Jaynes–Cummings–Hubbard model on the triangular lattice at filling 1/2

Each site of the infinite triangular lattice holds any number of photons a, and one two-level atom with lowering operator σ, so that n = a†a + σ†σ counts excitations. A site has 6 neighbours.
H = −Σ_⟨ij⟩ K_ij + Σ u_i, with K_ij = a_i†a_j + h.c. and u = 8σ†σ − 16(a†σ + σ†a).
Bound e, the lowest energy per site at mean density ⟨n⟩ = 1/2.

Bounds and percentage ranges are rounded outwards (lower ends down, upper ends up), and the tail's coefficients down. Gaps and other percentages come from the printed numbers.

Anderson's bound writes H as a sum of overlapping cluster Hamiltonians h, each at least its lowest level. A chemical potential handles the density: replacing u by v = u + 15n shifts e by 7.5. Each h conserves N = Σ n, so small N can be diagonalized (levels at or near the minimum are rounded down, to certified floors). For the tail of large N, h is bounded by a sum of one-site floors, since ±K_ij ≤ n_i + n_j, and a tangent to the lower polariton, 4 − √(16 + 256n), gives u ≥ −841/148 − (256/37)n.
A bond has h = −K₁₂ + (1/6)(v₁ + v₂). On |σ, σ⟩, |a, σ⟩, |a, a⟩, |aσ, 0⟩, |a², 0⟩ (symmetrized) it is [23/3, −(8/3)√2, 0, 0, 0; −(8/3)√2, 19/3, −(8/3)√2, −1, 0; 0, −(8/3)√2, 5, 0, −2; 0, −1, 0, 19/3, −(8/3)√2; 0, 0, −2, −(8/3)√2, 5]. For N = 0…5 the lowest levels are 0, −0.2441, −0.196, 0.148, 0.662, 1.287. For whole n the floor is (77/222)n − 841/888 ≥ 0.3n − 841/888 on each end, so h ≥ 0.3N − 841/444, which is at least −0.0942 from N = 6 on. So e ≥ −7.5 + 3 × (−0.2441) ≥ −8.233.

For the star of bonds around a site, let h be 0.49u + 7.47n at the centre, plus the mean of 0.51u + 7.73n − 3K over its 6 neighbours. For N = 0…6 the lowest levels are 0, −0.199, −0.316, −0.3707, −0.369, −0.313, −0.203, and none is below −0.041 from there to N = 26. For whole n the floor is (799/740)n − 2.7844 ≥ 0.2n − 2.7844 on the centre and 0.20022n − 0.48301 ≥ 0.2n − 0.48301 on each of 6 tips, so h ≥ 0.2N − 5.68246, which is at least −0.2825 from N = 27 on. The stars add up to H with u replaced by u + 15.2n, so e ≥ −7.6 − 0.3707 ≥ −7.971.

Trial states bound e from above. The best Gutzwiller product of one-site states that was found has probabilities P(0), P(1), … ≈ 0.559, 0.385, 0.052, 0.004, <0.001, … with |⟨a⟩| = 0.59 and |⟨σ⟩| = 0.33. From its unrounded amplitudes, on-site energy −5.802 and hopping −2.088 give e ≤ −7.890. Products of clusters of 2 sites, holding 1/6 of the bonds, give −7.891. Those of 3 sites, holding 1/3 of the bonds, give −7.894.

In the table, a cluster's bonds first have equal weights within a class, each with its share of its ends. Then each u, n and bond gets its own weight. The chemical potential is optimized for every entry. Sectors up to the listed N are certified one by one, on symmetric states, which hold the lowest level by Perron–Frobenius. An asterisk means that the tail's floor is reached, so a higher N could do better. Gaps from the reweighted bounds to −7.894 are relative to T = 2.08, the size of the hopping energy in the cluster product.
clusters | sites | N ≤ | states in the largest sector | e ≥ (equal) | e ≥ (reweighted) | gap | seconds
bonds | 2 | 18 | 37 | −8.233 | −8.233 | 16% | 0.05
pairs of adjacent bonds | 3 | 10 | 211 | −8.062 | −8.062 | 8.1% | 0.2
triangles | 3 | 10 | 77 | −8.057 | −8.057 | 7.8% | 0.05
two triangles on one bond | 4 | 12 | 1319 | −8.046 | −8.045 | 7.3% | 0.5
stars | 7 | 26 | 170005 | −7.977* | −7.970* | 3.7% | 84

For the stars, leaving the weights of n or of u unoptimized gives −7.974 or −7.972. With all weights free, also making equivalent sites agree on every P(n) up to n = 4 gives −7.969. Thus −7.969 ≤ e ≤ −7.894, and the Gutzwiller bound is too high by 0.19% to 3.8% of T.

With the hopping scaled by s, using reweighted two triangles on one bond:
s | e ≥ | Gutzwiller e ≤
1/4 | −6.611 | −6.531
1/2 | −7.051 | −6.921
3/4 | −7.534 | −7.384
5/4 | −8.578 | −8.424
3/2 | −9.129 (limited by the tail) | −8.979
2 | −10.271 | −10.135
As e is concave in s, the true hopping energy at s = 1 is at least (−10.271 + 7.894)/1 = −2.377 and at most (−7.894 + 6.611)/0.75 < −1.710.